Is there a gap in a qutrit chain with the moves 02 ↔ 20, 10 ↔ 11 and 12 ↔ 22?

Each site of an infinite chain has the states |0⟩, |1⟩, |2⟩, and H = Σhᵢ, where hᵢ acts on 2 consecutive sites as P₁ + 2P₂ + P₃ + P₄, with orthogonal projectors on
P₁: 3|02⟩ − |20⟩
P₂: |10⟩ − |11⟩
P₃: 3|12⟩ + 2|22⟩
P₄: the span of |01⟩, |21⟩
Bound Δ, the infimum of the positive spectrum over all finite defects and domain walls between zero-energy states.

All bounds are rounded outwards (lower ones down, upper ones up). The percentage width comes from the printed bounds, as does the percentage after “at least”, which is rounded down.

Up to period 3, the repeating pattern on which no term acts is 0.

Upper bounds. H maps a finite defect in such patterns only to other shapes and positions of it, and any positive level among these is at least Δ (z is the Bloch phase per step, tried at ±1). A search of hundreds of defects for low levels gave this example:
- …000 2 000… only hops, in steps of 1. On it 10H = 10 − 3z − 3z⁻¹. At z = 1 this is 2/5.

On 3 sites, h₁+h₂ splits the strings on which it acts into connected classes:
001: 1
002 020 200: [[9,−3,0], [−3,10,−3], [0,−3,1]]/10, eigenvalues 0, 7/10, 13/10
010 011 (and 1 more with this spectrum): [[2,−1], [−1,2]], eigenvalues 1, 3
the 10 strings connected to 012: eigenvalues 0.00677, 0.146, 0.618, 0.739, …
021 201 (and 1 more with this spectrum): [[19,−3], [−3,11]]/10, eigenvalues 1, 2
100 101 110 111: [[1,0,−1,0], [0,2,0,−1], [−1,0,2,−1], [0,−1,−1,2]], characteristic polynomial (x − 1)(x³ − 6x² + 9x − 1), eigenvalues 0.121, 1, 2.35, 3.53

A short certificate, checked exactly, is M = 0.05{h₁,h₂} + 0.95{h₂,h₃} + {h₁,h₃} + ΣᵢΣ_P aᵢ(P) g(P) Pᵢ ≥ 0, where h = Σg(P) P:
projector | g | a₁, a₂, a₃ | g − Σa
P₁ | 1 | 0.01, 0.2, 0.46 | 0.33
P₂ | 2 | 0.4, 1.4, −0.13 | 0.33
P₃ | 1 | 0.01, 0.17, 0.49 | 0.33
P₄ | 1 | 0.1, 0.55, 0.02 | 0.33
The anticommutators have total weight 1 at each distance up to 2, as in H², and farther terms commute and have products ≥ 0. So the translates of M add up to at most H² − 0.33H, and Δ ≥ 0.33.

Lower bounds. Let εₘ be the least nonzero level of m consecutive terms with open ends. Terms more than 1 apart commute, so their products are ≥ 0, and ‖h‖ ≤ 2. Squaring the block and adding its translates, as Knabe did, then gives Δ ≥ (mεₘ − 2)/(m − 1), which no length below makes positive. More flexibly, a semidefinite program makes Σᵢⱼhᵢhⱼ/(m − |i − j|) − γΣhᵢ/m + Y⊗1 − 1⊗Y ≥ 0 on the block, where Y acts on the excited states of m − 1 terms, within each class of strings that they connect. Over all translates Y cancels and only distant products are missing, so H² ≥ γH and Δ ≥ γ.
m | largest matrix | εₘ ≥ | in the class of | unknowns in Y | γ | seconds
2 | 10 | 0.00676 | 012 | 5 | fails (≈ −1.1) | 0.02
3 | 36 | 0.00735 | 0012 | 81 | 0.399999 | 0.1
4 | 116 | 0.00739 | 00012 | – | not run | 0.03
5 | 358 | 0.00739 | 000012 | – | not run | 0.1

What mattered at m = 3. Each version of that inequality is limited by a worst block state (uncertified), whose products at distance 0, 1, … add up to about the best γ, in units of its energy. With Y = 0 it has 40, 58, 2% of its energy on successive terms, whereas Y forces equal shares.
version | % of its energy in the leading parts of h | products by distance | γ
Y = 0 | P₃: 40, P₂: 27, P₁: 26, P₄: 7 | 1.270, −1.879, 0.033 | none
no products beyond distance 1 | P₄: 55, P₃: 44, the rest: 1 | 1.003, −0.652 | 0.351
full | P₁: 100 | 1.000, −0.600, ≈0 | 0.399999

So 0.399999 ≤ Δ ≤ 2/5, a width of under 0.001% of the upper bound. The level ε₅ ≤ 0.00740, with 39, 58, 3, <1, ≈0% of its energy on successive terms, lies at least 98% below Δ: the ends put it inside the bulk gap.